Raising a lower bound a few operators at a time: 8 electrons in 7 orbitals of the molecule C[SiH2]Cl with its C–Si bond stretched to 2.15 Å

The molecule CH₅ClSi (SMILES C[SiH2]Cl), with its C–Si bond stretched from 1.90 to 2.15 Å. Bond lengths in Å: Si–Cl 2.02; Si–H8 1.46. We keep 8 electrons in 7 localized RHF/cc-pVDZ orbitals, and freeze the other 34. Filled in the mean field: 1 = σ(Si–Cl), 2 = σ(Si–H8), 3 = σ(C–Si), 4 = p(Cl). Empty: 5 = σ*(Si–Cl), 6 = σ*(C–Si), 7 = σ*(Si–H8).

Let a_p and b_p remove an up and a down electron from orbital p, and E_pq = a_p†a_q + b_p†b_q. Then H = Σ h_pq E_pq + ½ Σ (pq|rs) (E_pq E_rs − δ_qr E_ps) is defined by these rounded integrals, with h_pq = h_qp and (pq|rs) = (qp|rs) = (rs|pq). Any others are set to zero. That can drop small repulsion integrals, apart from their mean field, which we add to h. With that and the rounding, this H is only a model of the active space. Energies are in millihartree.
h11 = −3332, h22 = −2624, h33 = −2464, h44 = −2650, h55 = −2255, h66 = −2037, h77 = −2039, h12 = −64, h13 = −52, h14 = −31, h15 = 59, h16 = −9, h17 = −7, h23 = −60, h24 = −27, h25 = −103, h26 = 59, h27 = −121, h35 = −54, h36 = 197, h37 = −56, h47 = −12, h56 = 101, h57 = −101, h67 = 85
(11|11) = 632, (11|22) = 262, (11|33) = 248, (11|44) = 461, (11|55) = 406, (11|66) = 278, (11|77) = 291, (22|22) = 597, (22|33) = 258, (22|44) = 203, (22|55) = 305, (22|66) = 277, (22|77) = 496, (33|33) = 544, (33|44) = 192, (33|55) = 284, (33|66) = 453, (33|77) = 278, (44|44) = 514, (44|55) = 318, (44|66) = 215, (44|77) = 226, (55|55) = 361, (55|66) = 296, (55|77) = 314, (66|66) = 422, (66|77) = 291, (77|77) = 460
(14|14) = 49, (15|15) = 70, (25|25) = 20, (26|26) = 14, (27|27) = 112, (35|35) = 14, (36|36) = 111, (37|37) = 13, (45|45) = 12, (56|56) = 22, (57|57) = 24, (67|67) = 20
(11|15) = −63, (11|16) = 19, (11|17) = −14, (11|25) = 30, (11|27) = 40, (11|35) = 24, (11|36) = −49, (11|56) = −40, (11|57) = 40, (22|14) = 15, (22|15) = 40, (22|17) = 29, (22|27) = −78, (22|35) = −13, (22|36) = −50, (22|37) = 34, (22|47) = 22, (22|56) = 16, (22|67) = −18, (33|15) = 35, (33|16) = −26, (33|26) = −30, (33|27) = 37, (33|36) = 59, (33|57) = −17, (33|67) = −23, (44|15) = −81, (44|16) = 21, (44|17) = −19, (44|25) = 21, (44|27) = 22, (44|35) = 17, (44|36) = −29, (44|47) = −31, (44|56) = −30, (44|57) = 30, (55|27) = 40, (55|36) = −49, (66|15) = 32, (66|16) = −20, (66|26) = −19, (66|27) = 38, (66|36) = 42, (66|67) = −13, (77|15) = 37, (77|17) = 22, (77|27) = −59, (77|36) = −50, (77|37) = 23, (77|47) = 19
(14|45) = −15, (15|16) = −16, (15|17) = 15, (15|47) = 15, (23|27) = 12, (25|57) = 18, (26|67) = 12, (35|56) = −15, (36|37) = −12, (37|67) = −12

E₀ is the lowest energy of this finite-basis H for 8 electrons with total spin 0. ⟨H⟩ is linear in the moments γ_pq = ⟨E_pq⟩ and Γ(pq|rs) = ⟨E_pq E_rs⟩ − δ_qr γ_ps, the spin-free one- and two-electron reduced density matrices (RDMs). As H is real, we can take the state to be real, with γ_pq = γ_qp and Γ(pq|rs) = Γ(rs|pq) = Γ(qp|sr). Minimizing ⟨H⟩ over all values of the moments that meet a chosen set of necessary conditions is a semidefinite program, and gives a lower bound (the variational 2-RDM method, or bootstrap).

Our operators are the excitations E_pq, the triplet excitations M_pq = √6 b_p†a_q, the singlet pairs S_pq = b_q a_p + b_p a_q, the triplet pairs T_pq = √6 a_q a_p, the hole pairs S† and T†, and c_p = √2 a_p and c†. The square roots only clear fractions. Averaging a state over all directions of its spin leaves γ and Γ unchanged, so we always do so, for trial states too. Then γ and Γ determine the averages of our operators' products. Normal ordering gives
⟨E_pq†E_rs⟩ = δ_pr γ_qs + Γ(qp|rs)
⟨M_pq†M_rs⟩ = 3δ_pr γ_qs − Γ(qp|rs) − 2Γ(qs|rp)
⟨S_pq†S_rs⟩ = Γ(pr|qs) + Γ(ps|qr)
⟨T_pq†T_rs⟩ = Γ(pr|qs) − Γ(ps|qr)
For holes, add 2δ_pq w_rs + 2δ_rs w_pq − δ_ps w_rq − δ_rq w_ps to each Γ(pq|rs), where w = δ − γ.

The N-representability conditions that we impose are:
- Sum rules, two for the number of electrons and one for the total spin: Σ γ_pp = 8, Σ_r Γ(pq|rr) = 7γ_pq and Σ_r Γ(pr|rq) = −2γ_pq.
- Box bounds: 0 ≤ γ_pp ≤ 2, 0 ≤ Γ(pp|qq) ≤ 4, and any other γ is within ±1 and Γ within ±2.
- ⟨A†A⟩ ≥ 0 for each single operator A above.
- The square O†O has ⟨O†O⟩ ≥ 0 for every real combination O of the operators in a chosen basis, so that their moment matrix ⟨A†B⟩ is positive semidefinite. It has a block for each type of operator, and the constant 1 counts as type E. Complete blocks give the P (S, T), Q (S†, T†) and G (E, M) conditions.

This H is small enough to diagonalize, so we do that first. To make a trial state, we take the main kets of the exact lowest state, and optimize and round their amplitudes. This trial state, which we don't normalize, gives an upper bound. In its kets, pq creates the singlet pair a_p†b_q† + a_q†b_p†, and pp creates a_p†b_p†.
ψ = 500|11 22 33 44⟩ − 56|11 22 44 66⟩ − 43|11 33 44 77⟩ − 22|22 33 44 55⟩ + 6|11 22 44 67⟩ − 6|11 33 44 55⟩ + 5|11 44 66 77⟩ + 5|22 33 44 56⟩ − 5|22 33 44 57⟩ − 4|11 22 33 55⟩ − 4|11 22 44 55⟩ − 4|11 33 44 66⟩ − 4|15 22 33 47⟩ − 3|11 22 44 77⟩ − 3|11 23 44 66⟩ + 3|15 22 33 44⟩ − 2|11 22 35 44⟩ − 2|11 23 44 77⟩ + 2|11 27 33 44⟩ + 2|11 33 44 67⟩ − 2|12 33 44 55⟩ − 2|12 33 44 77⟩ − 2|13 22 44 66⟩ + 2|22 44 55 66⟩ + 2|33 44 55 77⟩
Its energy is U ≈ −13482.389, and its correlation energy, counted from its first ket, is 27. The orbitals hold 1.99, 1.98, 1.97, 2.00, 0.01, 0.03 and 0.02 electrons. By the gap we mean U minus the lower bound, and by a gain or loss a rise or fall of the lower bound. We also solve with complete blocks beforehand, and use that bound and E₀ to judge our progress and decide when to stop.

We start with the operators that come nearest to annihilating ψ, those whose ⟨A†A⟩ in ψ is under 0.1 times its average over all states with this number and spin:
Block E: all but the constant, E11, E22, E33, E44, E51, E52, E53, E54, E61, E62, E63, E64, E71, E72, E73 and E74
Block M: all but M51, M52, M53, M54, M61, M62, M63, M64, M71, M72, M73 and M74
Block S: all but S11, S12, S13, S14, S22, S23, S24, S33, S34 and S44
Block S†: all but S55†, S56†, S57†, S66†, S67† and S77†
Block T: all but T12, T13, T14, T23, T24 and T34
Block T†: all but T56†, T57† and T67†
Block c: c5, c6, c7
Block c†: c1†, c2†, c3†, c4†
The bound is then −14435.

At each step we look for single operators or small groups that would rule out the current minimizer, and shortlist them, mainly by cheap estimates that use ψ. We try each candidate by solving again, and keep the one that raises the bound most per operator. Those that we show or work through are picked afterwards: the winner, and a sample that favours large gains and violations. Choices are made before rounding, and ties or very near ties are broken arbitrarily. Gains, losses and computed bounds follow from the rounded gaps, so a very small gain or loss shows as zero. Moments, matrix entries, weights and other diagnostics are each rounded from unrounded values, so they can disagree in the last digits, or show as zero when small. Numbers are computed in floating point unless they are called proved. Proved bounds are rounded outwards, and the windows between them come from the printed numbers, as do percentages. By the minimizer we mean the optimal moments, taken near their analytic centre if they aren't unique.

The dual solution is a certificate: it writes ⟨H⟩ as the bound plus nonnegative terms, such as weighted squares. A term's slack is its value in ψ, so the slacks add up to the gap and show where the bound, or ψ, falls short. In a tight certificate, an operator's square can therefore have a large weight only if the operator nearly annihilates ψ. A certificate's split into squares isn't unique, so squares that we quote in different places can come from different splits.

Step 1. The gap is 953. We try 29 candidates.
Terms with most slack, taking at most one from each block: 112(2 + Γ(27|27)) has 205; 111(2 + Γ(36|36)) has 197.
The off-diagonal moments that lower the minimizer's energy most, relative to ψ, are Γ(15|44) = 2 (0.02 in ψ; coefficient −162 in ⟨H⟩, counting every term with this moment), γ27 = 1 (0.01 in ψ; coefficient −242 in ⟨H⟩) and γ25 = 1 (0.00 in ψ; coefficient −206 in ⟨H⟩).
As a check, we then solve for each operator not yet in block E, with these gains: the constant → 16; E11 → 16; E22 → 16; E33 → 16; E44 → 16; E51 → 324; E52 → 52; E53 → 36; E54 → 34; E61 → 69; E62 → 34; E63 → 253; E64 → 4; E71 → 67; E72 → 217; E73 → 83; E74 → 65.
And for each not yet in block M: M51 → 270; M52 → 52; M53 → 36; M54 → 63; M61 → 70; M62 → 34; M63 → 263; M64 → 4; M71 → 96; M72 → 224; M73 → 84; M74 → 6.
And for each not yet in block S: S11 → 260; S12 → 10; S13 → 8; S14 → 6; S22 → 285; S23 → 10; S24 → 8; S33 → 313; S34 → 6; S44 → 26.
And for each not yet in block S†: S55† → 236; S56† → 74; S57† → 74; S66† → 239; S67† → 56; S77† → 245.
The best of these is also the best of our candidates. We keep E51, which moves an electron from σ(Si–Cl) to σ*(Si–Cl). The new certificate has E51 in the square of E15 − 0.46 E16 + 0.43 E17 + 0.15 E51 + …, with weight 236, and its cross terms with E51 supply all of the coefficient 70 of Γ(15|15) in ⟨H⟩.

Step 2. The gap is 629. We try 29 candidates, and show 12.
Slack in each block or other part of the certificate, leaving out any that rounds to zero: box bounds 601, E 7, M 4, S 5, S† 9, T 1, T† 2.
Terms with most slack: 112(2 + Γ(27|27)) has 205; 111(2 + Γ(36|36)) has 197.
(a) The minimizer has Γ(26|26) = −2 (−0.02 in ψ; coefficient 14 in ⟨H⟩), Γ(27|27) = −2 (−0.17 in ψ; coefficient 112 in ⟨H⟩), Γ(22|22) = 2.00, Γ(66|66) = 0.00, Γ(67|67) = 0.00 and Γ(77|77) = 0.00. For O = S22 + S66 + S77,
⟨O†O⟩ = 2Γ(22|22) + 2Γ(66|66) + 2Γ(77|77) + 4Γ(26|26) + 4Γ(27|27) + 4Γ(67|67) = 4.00 + 0.00 + 0.00 − 8.00 − 8.00 + 0.00 = −12.00, against 3.3 in ψ.
Adding S22 would constrain Γ(27|27), Γ(25|25) and Γ(26|26), whose box-bound terms have slack 205 + 40 + 28 = 273. It gains 279.
(b) The minimizer has Γ(37|37) = −2 (−0.01 in ψ; coefficient 13 in ⟨H⟩), Γ(36|36) = −2 (−0.22 in ψ; coefficient 111 in ⟨H⟩) and Γ(33|33) = 2.00. For O = S33 + S66 + S77,
⟨O†O⟩ = 2Γ(33|33) + 2Γ(66|66) + 2Γ(77|77) + 4Γ(36|36) + 4Γ(37|37) + 4Γ(67|67) = 4.00 + 0.00 + 0.00 − 8.00 − 8.00 + 0.00 = −12.00, against 3.1 in ψ.
Adding S33 would constrain Γ(36|36), Γ(36|37), Γ(35|35) and Γ(37|37), whose box-bound terms have slack 197 + 47 + 28 + 26 = 298. It gains 304.
(c) The minimizer has Γ(36|37) = 2 (0.02 in ψ; coefficient −24 in ⟨H⟩). For A = M37 and B = M63,
⟨A†A⟩ = 3γ77 − 2Γ(33|77) − Γ(37|73) = 0.00
⟨A†B⟩ = −3Γ(36|37) = −6, ⟨B†B⟩ = 3γ33 − 2Γ(33|66) − Γ(36|63) = 5.99
So O = A + 0.6B has ⟨O†O⟩ = −5.0, against 2.0 in ψ.
Adding M63 would constrain Γ(36|36) and Γ(36|37), whose box-bound terms have slack 197 + 47 = 244. It gains 254.
Gains from other candidates: E52 → 43; E54 → 25; E62 → 31; E63 → 247; M52 → 43; M62 → 31; M73 → 77; S66† → 237; S77† → 241.
We keep S33, which takes a singlet pair from σ(C–Si). To see why S66 and S33 go together, note that S66|11 22 44 66⟩ = S33|11 22 33 44⟩. These kets have amplitudes −56 and 500 in ψ, so they cancel in S66 + 0.11 S33. Its square averages to 0.00073 in ψ, against 0.050 for S66 alone. The new certificate has S33 in the square of S66 − 0.22 S67 + 0.16 S33 + 0.13 S55 + …, with weight 171, and its cross terms with S33 supply all of the coefficient 111 of Γ(36|36) in ⟨H⟩.

Step 3. The gap is 325. We try 29 candidates, and show 9.
Slack by part: box bounds 302, E 8, M 3, S 4, S† 6, T 1, T† 1.
(a) The minimizer has Γ(25|25) = −2 (−0.02 in ψ; coefficient 20 in ⟨H⟩), Γ(27|27) = −2 (−0.17 in ψ; coefficient 112 in ⟨H⟩), Γ(22|22) = 1.98, Γ(55|55) = 0.01, Γ(57|57) = 0.00 and Γ(77|77) = 0.00. For O = S22 + S55 + S77,
⟨O†O⟩ = 2Γ(22|22) + 2Γ(55|55) + 2Γ(77|77) + 4Γ(25|25) + 4Γ(27|27) + 4Γ(57|57) = 3.96 + 0.02 + 0.00 − 8.00 − 8.00 + 0.00 = −12.02, against 3.2 in ψ.
Adding S22 would constrain Γ(27|27), Γ(25|25) and Γ(26|26), whose box-bound terms have slack 205 + 40 + 28 = 273. It gains 274.
(b) The minimizer has γ22 = 1.99, γ77 = 0.01, Γ(22|77) = 0.00 and Γ(27|72) = 0.00. For O = M27 − 0.6 M72,
⟨O†O⟩ = [3γ77 − 2Γ(22|77) − Γ(27|72)] + 0.36[3γ22 − 2Γ(22|77) − Γ(27|72)] + 3.6Γ(27|27) = 0.03 + 2.15 − 7.20 = −5.02, against 1.6 in ψ.
Adding M72 would constrain Γ(27|27), Γ(22|47) and Γ(27|44), whose box-bound terms have slack 205 + 2 + 2 = 209. It gains 207.
Gains from other candidates: E52 → 41; E62 → 30; E72 → 203; M54 → 25; S67† → 6; S77† → 209; T24 → 6.
We keep S22, which takes a singlet pair from σ(Si–H8). Note that S77|11 33 44 77⟩ = S22|11 22 33 44⟩. These kets have amplitudes −43 and 500 in ψ, so they cancel in S77 + 0.086 S22. Its square averages to 0.00043 in ψ, against 0.030 for S77 alone. The new certificate has S22 in the square of S77 + 0.18 S55 + 0.15 S22 + 0.12 S66 + …, with weight 181, and its cross terms with S22 supply all of the coefficient 112 of Γ(27|27) in ⟨H⟩.

Step 4. The gap is 50.5. We try 26 candidates, and show 10.
Slack by part: box bounds 26, E 8, M 2, S 7, S† 7, T† 1.
Terms with most slack: 12(2 + Γ(45|45)) has 24; the square of E15 − 0.46 E16 + 0.45 E47 + 0.44 E17 + … with weight 167 has 7.
(a) The minimizer has Γ(45|45) = −2 (−0.02 in ψ; coefficient 12 in ⟨H⟩), Γ(44|44) = 1.96 and Γ(55|55) = 0.01. For O = S55 + 0.6 S44,
⟨O†O⟩ = 2Γ(55|55) + 0.72Γ(44|44) + 2.4Γ(45|45) = 0.02 + 1.41 − 4.80 = −3.37, against 1.4 in ψ.
Adding S44 would constrain Γ(45|45), whose box-bound term has slack 24. It gains 24.6.
(b) The minimizer has γ44 = 1.98 and γ55 = 0.02. For O = S44† + 0.6 S55†,
⟨O†O⟩ = [4 − 4γ44 + 2Γ(44|44)] + 0.36[4 − 4γ55 + 2Γ(55|55)] + 2.4Γ(45|45) = 0.00 + 1.42 − 4.80 = −3.38, against 1.4 in ψ.
Adding S55† would constrain Γ(45|45), whose box-bound term has slack 24. It gains 27.1.
Gains from other candidates: E33 → 2.3; E54 → 24.0; M54 → 24.5; M71 → 2.0; M72 → 3.4; S24 → 1.9; T24 → 1.8; T57† → 2.0.
We keep S55†, which puts a singlet pair into σ*(Si–Cl). Note that S11†|22 33 44 55⟩ = S55†|11 22 33 44⟩. These kets have amplitudes −22 and 500 in ψ, so they cancel in S11† + 0.044 S55†. Its square averages to 0.0016 in ψ, against 0.0093 for S11† alone. The new certificate has S55† in the square of S11† + 0.43 S44† + 0.31 S22† + 0.08 S55† + …, with weight 86, and its cross terms with S55† supply all of the coefficient 12 of Γ(45|45) in ⟨H⟩.

Step 5. The gap is 23.38. We try 26 candidates, and show 10.
Slack by part: box bounds 2.0, E 5.9, M 2.3, S 5.9, S† 6.1, T 0.1, T† 1.1.
(a) The minimizer has Γ(22|47) = −2 (0.00 in ψ; coefficient 44 in ⟨H⟩), γ22 = 1.97, Γ(22|44) = 3.91, Γ(22|77) = 0.02, Γ(24|42) = −1.95, Γ(24|72) = 1.00 and Γ(27|72) = −0.01. For O = M42 − 0.4 M72,
⟨O†O⟩ = [3γ22 − 2Γ(22|44) − Γ(24|42)] + 0.16[3γ22 − 2Γ(22|77) − Γ(27|72)] + 0.8[2Γ(22|47) + Γ(24|72)] = 0.04 + 0.94 − 2.40 = −1.42, against 1.0 in ψ.
Adding M72 gains 3.47.
(b) The minimizer has γ47 = −1.00 (0.00 in ψ; coefficient −24 in ⟨H⟩), γ44 = 1.98, γ77 = 0.04, Γ(44|77) = 0.05, Γ(47|74) = −0.02, Γ(47|77) = 0.00 and Γ(77|77) = 0.04. For O = S47† − 0.4 S77†,
⟨O†O⟩ = [2 − γ44 − γ77 + Γ(44|77) + Γ(47|74)] + 0.16[4 − 4γ77 + 2Γ(77|77)] − 0.8[2Γ(47|77) − 2γ47] = 0.01 + 0.63 − 1.60 = −0.96, against 0.64 in ψ.
Adding S77† gains 8.18.
(c) For O = E47 + 0.6,
⟨O†O⟩ = [γ77 + Γ(47|74)] + 0.36 + 1.2γ47 = 0.02 + 0.36 − 1.20 = −0.82, against 0.36 in ψ.
Adding the constant gains 2.38.
Gains from other candidates: E54 → 1.78; E64 → 1.80; E72 → 2.64; M71 → 2.14; M74 → 1.93; S67† → 2.33; T67† → 2.23.
We keep S77†, which puts a singlet pair into σ*(Si–H8). Note that S22†|11 33 44 77⟩ = S77†|11 22 33 44⟩. These kets have amplitudes −43 and 500 in ψ, so they cancel in S22† + 0.086 S77†. Its square averages to 0.0010 in ψ, against 0.030 for S22† alone. The new certificate has S77† in the square of S22† − 0.34 S27† + 0.1 S77† − 0.08 S25† + …, with weight 129, and its cross terms with S77† supply 54 of the coefficient 112 of Γ(27|27) in ⟨H⟩.

Step 6. The gap is 15.20. We try 29 candidates, and show 9.
(a) The minimizer has Γ(15|16) = 0.137 (0.02 in ψ; coefficient −32 in ⟨H⟩), Γ(11|11) = 1.97, Γ(15|15) = −0.13, Γ(55|55) = 0.011, Γ(55|56) = 0.000, Γ(55|66) = 0.018 and Γ(56|65) = −0.009. For O = S56 − 0.7 S55 − 0.1 S11,
⟨O†O⟩ = [Γ(55|66) + Γ(56|65)] + 0.98Γ(55|55) + 0.02Γ(11|11) − 2.8Γ(55|56) − 0.4Γ(15|16) + 0.28Γ(15|15) = 0.009 + 0.011 + 0.039 + 0.000 − 0.055 − 0.036 = −0.032, against 0.015 in ψ.
Adding S11 gains 1.70.
(b) The minimizer has Γ(36|36) = −0.309 (−0.22 in ψ; coefficient 111 in ⟨H⟩), Γ(33|66) = 0.043 (0.00 in ψ), γ33 = 1.97, γ66 = 0.053 and Γ(36|63) = −0.021. For O = M36 − 0.2 M63,
⟨O†O⟩ = [3γ66 − 2Γ(33|66) − Γ(36|63)] + 0.04[3γ33 − 2Γ(33|66) − Γ(36|63)] + 1.2Γ(36|36) = 0.094 + 0.234 − 0.371 = −0.043, against 0.047 in ψ.
Adding M63 gains 2.45.
(c) The minimizer has Γ(33|33) = 1.936 (1.97 in ψ), γ33 = 1.967 and Γ(66|66) = 0.05. For O = S33† + 0.2 S66†,
⟨O†O⟩ = [4 − 4γ33 + 2Γ(33|33)] + 0.04[4 − 4γ66 + 2Γ(66|66)] + 0.8Γ(36|36) = 0.004 + 0.156 − 0.247 = −0.087, against 0.032 in ψ.
Adding S66† gains 7.04.
Gains from other candidates: E44 → 0.26; M51 → 1.33; M54 → 0.02; S23 → 0.10; T12, T14 and T24 → 0.04; T12 and T24 → 0.02.
We keep S66†, which puts a singlet pair into σ*(C–Si). Note that S33†|11 22 44 66⟩ = S66†|11 22 33 44⟩. These kets have amplitudes −56 and 500 in ψ, so they cancel in S33† + 0.11 S66†. Its square averages to 0.0016 in ψ, against 0.051 for S33† alone. The new certificate has S66† in the square of S33† + 0.31 S36† + 0.12 S66† + 0.11 S22† + …, with weight 145, and its cross terms with S66† supply 67 of the coefficient 111 of Γ(36|36) in ⟨H⟩.

Step 7. The gap is 8.16. We try 30 candidates, and show 9.
Slack by part: E 4.0, M 1.0, S 0.6, S† 1.5, T 0.1, T† 1.0.
(a) The minimizer has Γ(15|16) = 0.12 (0.02 in ψ; coefficient −32 in ⟨H⟩) and γ15 = 0.06 (0.01 in ψ; coefficient 118 in ⟨H⟩). For A = E15, B = E16, C = E51 and D = 1,
⟨A†A⟩ = γ55 + Γ(15|51) = 0.0102
⟨A†B⟩ = γ56 + Γ(15|61) = −0.0048, ⟨B†B⟩ = γ66 + Γ(16|61) = 0.011
⟨A†C⟩ = Γ(15|15) = −0.120, ⟨B†C⟩ = Γ(15|16) = 0.120, ⟨C†C⟩ = γ11 + Γ(15|51) = 1.98
⟨A†D⟩ = γ15 = 0.062, ⟨B†D⟩ = γ16 = −0.040, ⟨C†D⟩ = γ15 = 0.06, ⟨D†D⟩ = 1
So O = A − 0.7B + 0.1C − 0.1D has ⟨O†O⟩ = −0.0079, against 0.013 in ψ.
Adding the constant gains 0.32.
(b) The minimizer has Γ(15|16) = 0.12 (0.02 in ψ; coefficient −32 in ⟨H⟩) and Γ(11|11) = 1.982 (1.995 in ψ). For A = S11†, B = S56† and C = S55†,
⟨A†A⟩ = 4 − 4γ11 + 2Γ(11|11) = 0.015
⟨A†B⟩ = 2Γ(15|16) = 0.24, ⟨B†B⟩ = 2 − γ55 − γ66 + Γ(55|66) + Γ(56|65) = 1.96
⟨A†C⟩ = 2Γ(15|15) = −0.24, ⟨B†C⟩ = −2γ56 + 2Γ(55|56) = 0.00, ⟨C†C⟩ = 4 − 4γ55 + 2Γ(55|55) = 3.97
So O = A − 0.1B + 0.06C has ⟨O†O⟩ = −0.028, against 0.014 in ψ.
Adding S56† gains 1.52.
Gains from other candidates: E44 → 0.33; E61, E63 and E74 → 1.60; E61 and E74 → 1.31; M51 → 1.51; S11 → 1.33; S56† and S57† → 2.80; T12 and T23 → 0.01.
We keep S56†, which puts a singlet pair into σ*(Si–Cl) and σ*(C–Si).

In tables, O combines the new operators, and perhaps some already in the basis, so that its square has a negative average at the minimizer.

Step 8. The gap is 6.64. We try 29 candidates, and show 7.
Terms with most slack: the square of E47 + 0.97 E17 + 0.85 E15 − 0.21 E16 + … with weight 89 has 2.2; the square of S11† + 0.72 S33† + 0.71 S22† + 0.39 S44† + … with weight 68 has 0.6.
add | O | ⟨O†O⟩ | in ψ | gain
E44 | E15 + 0.9 E17 + 0.1 E51 − 0.04 E44 | −0.0043 | 0.010 | 0.25
M51 | M17 + 0.7 M15 − 0.1 M51 | −0.019 | 0.022 | 0.68
M51, M63, M71 | M15 − 0.7 M36 − 0.1 M51 + 0.1 M63 − 0.05 M71 | −0.030 | 0.032 | 1.23
M71 | M45 + 0.5 M15 − 0.07 M71 | −0.012 | 0.023 | 0.09
M72 | M27 − 0.5 M25 − 0.5 M55 + 0.4 M26 − 0.1 M72 | −0.0083 | 0.0025 | 0.10
S11 | S57 + 0.6 S55 + 0.1 S11 | −0.015 | 0.017 | 0.62
S57† | S14† + 0.8 S11† + 0.1 S57† | −0.026 | 0.017 | 1.28
We keep S57†, which puts a singlet pair into σ*(Si–Cl) and σ*(Si–H8).

Step 9. The gap is 5.36. We try 24 candidates, and show 9.
Slack by part: E 1.9, M 0.9, S 0.7, S† 1.2, T† 0.7.
(a) The minimizer has Γ(36|37) = 0.08 (0.02 in ψ; coefficient −24 in ⟨H⟩). For A = S33†, B = S66† and C = S67†,
⟨A†A⟩ = 4 − 4γ33 + 2Γ(33|33) = 0.052
⟨A†B⟩ = 2Γ(36|36) = −0.445, ⟨B†B⟩ = 4 − 4γ66 + 2Γ(66|66) = 3.93
⟨A†C⟩ = 2Γ(36|37) = 0.158, ⟨B†C⟩ = −2γ67 + 2Γ(66|67) = 0.00, ⟨C†C⟩ = 2 − γ66 − γ77 + Γ(66|77) + Γ(67|76) = 1.96
So O = A + 0.1B − 0.1C has ⟨O†O⟩ = −0.010, against 0.012 in ψ.
Adding S67† gains 0.85.
(b) The minimizer has Γ(15|47) = −0.159 (−0.03 in ψ; coefficient 30 in ⟨H⟩), γ11 = 1.99, γ44 = 1.99, γ55 = 0.012, Γ(15|15) = −0.11, Γ(15|51) = −0.005, Γ(15|74) = 0.01 and Γ(47|74) = −0.01. For O = E15 + 0.1 E74 + 0.05 E51,
⟨O†O⟩ = [γ55 + Γ(15|51)] + 0.01[γ44 + Γ(47|74)] + 0.0025[γ11 + Γ(15|51)] + 0.2Γ(15|47) + 0.1Γ(15|15) + 0.01Γ(15|74) = 0.0070 + 0.0198 + 0.0050 − 0.0318 − 0.0110 + 0.0001 = −0.0109, against 0.015 in ψ.
Adding E74 gains 0.91.
(c) The minimizer has Γ(11|44) = 3.966 (3.989 in ψ) and Γ(17|45) = 0.16 (0.02 in ψ; coefficient 0 in ⟨H⟩). For A = T14† and B = T57†,
⟨A†A⟩ = 6 − 3γ11 − 3γ44 + Γ(11|44) − Γ(14|41) = 0.002
⟨A†B⟩ = Γ(15|47) − Γ(17|45) = −0.32, ⟨B†B⟩ = 6 − 3γ55 − 3γ77 + Γ(55|77) − Γ(57|75) = 5.92
So O = A + 0.05B has ⟨O†O⟩ = −0.015, against 0.011 in ψ.
Adding T57† gains 0.81.
Gains from other candidates: M51 → 0.14; M53 → 0.02; M63 → 0.31; S11 → 0.17; S23 → 0.05; T56† → 0.02.
We keep E74, which moves an electron from p(Cl) to σ*(Si–H8).

Step 10. The gap is 4.45. We try 29 candidates, and show 10.
Terms with most slack: the square of S11† + 0.7 S33† + 0.66 S22† + 0.3 S44† + … with weight 77 has 0.5; the square of E15 + 0.51 E47 + 0.13 E17 − 0.1 E12 + … with weight 152 has 0.5.
(a) The minimizer has Γ(11|35) = −0.07 (−0.02 in ψ; coefficient 48 in ⟨H⟩). For A = E35, B = E65, C = E11 and D = E22,
⟨A†A⟩ = γ55 + Γ(35|53) = 0.0052
⟨A†B⟩ = Γ(35|56) = 0.0032, ⟨B†B⟩ = γ55 + Γ(56|65) = 0.0049
⟨A†C⟩ = Γ(11|35) = −0.0689, ⟨B†C⟩ = Γ(11|56) = 0.0024, ⟨C†C⟩ = γ11 + Γ(11|11) = 3.979
⟨A†D⟩ = Γ(22|35) = −0.0569, ⟨B†D⟩ = Γ(22|56) = −0.0078, ⟨C†D⟩ = Γ(11|22) = 3.953, ⟨D†D⟩ = γ22 + Γ(22|22) = 3.960
So O = A − 0.9B + 0.5C − 0.5D has ⟨O†O⟩ = −0.010, against 0.013 in ψ.
Adding E11 and E22 gains 0.52, and separately they gain 0.12 and 0.10.
(b) The minimizer has Γ(36|37) = 0.08 (0.02 in ψ; coefficient −24 in ⟨H⟩). For A = S33†, B = S66† and C = S67†,
⟨A†A⟩ = 4 − 4γ33 + 2Γ(33|33) = 0.052
⟨A†B⟩ = 2Γ(36|36) = −0.445, ⟨B†B⟩ = 4 − 4γ66 + 2Γ(66|66) = 3.93
⟨A†C⟩ = 2Γ(36|37) = 0.153, ⟨B†C⟩ = −2γ67 + 2Γ(66|67) = 0.00, ⟨C†C⟩ = 2 − γ66 − γ77 + Γ(66|77) + Γ(67|76) = 1.96
So O = A + 0.1B − 0.1C has ⟨O†O⟩ = −0.0087, against 0.012 in ψ.
Adding S67† gains 0.84.
Gains from other candidates: E33 → 0.12; E44 → 0.12; E54 → 0.09; M51 → 0.08; M63 → 0.30; S11 → 0.31; S12 → 0.02; T12, T23 and T24 → 0.01.
We keep S67†, which puts a singlet pair into σ*(C–Si) and σ*(Si–H8).

Steps 11 to 19, showing only what we keep:
step | gap | add | O | ⟨O†O⟩ | in ψ | gain
11 | 3.61 | T57† | T14† + 0.03 T57† | −0.0038 | 0.0029 | 0.30
12 | 3.31 | E22, E33 | E35 − 0.9 E65 − 0.5 E22 + 0.5 E33 + 0.4 E66 | −0.0089 | 0.014 | 0.49
13 | 2.822 | E11 | E65 − 0.6 E35 − 0.6 E67 − 0.46 E11 + 0.45 E22 | −0.0033 | 0.016 | 0.282
14 | 2.540 | E61 | E47 − 0.6 E15 + 0.04 E61 − 0.02 E74 | −0.0027 | 0.0029 | 0.134
15 | 2.406 | M72 | M27 − 0.4 M16 − 0.4 M55 − 0.1 M72 | −0.0057 | 0.0019 | 0.100
16 | 2.306 | E71 | E46 − 0.9 E42 + 0.9 E45 − 0.6 E43 − 0.03 E71 | −0.00085 | 0.0016 | 0.084
17 | 2.222 | S11 | S55 − 0.8 S36 + 0.05 S11 + 0.02 S22 | −0.0042 | 0.0013 | 0.084
18 | 2.138 | E63 | E36 − 0.5 E27 + 0.5 E47 + 0.14 E63 | −0.0078 | 0.0057 | 0.053
19 | 2.085 | M53 | M33 − 0.2 M55 − 0.1 M32 − 0.02 M53 | −0.0012 | 0.0018 | 0.054

With 20 operators added, the bound is −13484.420 and the gap is 2.031. We stop here, because little is left to gain in this way.

Gains from completing one block: E → 0.211; M → 0.169; S → 0.094; T → 0.001; T† → 0.046.
Completing every block, which gives all of P, Q and G, would leave a gap of 1.601. Adding the T1 and T2 conditions as well, ⟨O†O + OO†⟩ ≥ 0 for every cubic O, would leave 0.205.

The sum-of-squares certificate for the conditions that we chose, rounded to rational numbers and verified in exact arithmetic, proves E₀ ≥ −13484.420. These are some of its main squares:
weight | operator | slack
273 | E15 + 0.17 E47 + 0.17 E17 − 0.15 E16 + … | 0.10
221 | S22† − 0.09 S27† + 0.09 S77† + 0.03 S37† + … | 0.11
191 | S33† + 0.18 S36† + 0.11 S66† − 0.03 S67† + … | 0.06
175 | S11† − 0.13 S15† + 0.09 S44† + 0.06 S16† + … | 0.07
45 | E36 + 0.28 E66 + 0.28 E33 − 0.22 E22 + … | 0.07
31 | E22 + 0.9 E77 − 0.58 E33 − 0.58 E66 + … | 0.17
Since E15 puts an electron into the nearly full σ(Si–Cl), it nearly annihilates ψ, and its square averages to only 0.0049 there.

With the trial state, we have proved −13484.420 ≤ E₀ ≤ −13482.388, a window of 2.032, or 7.5% of ψ's correlation energy. Our earlier diagonalization gave E₀ ≈ −13482.585, so the lower bound is off by 1.835 and the upper by 0.197.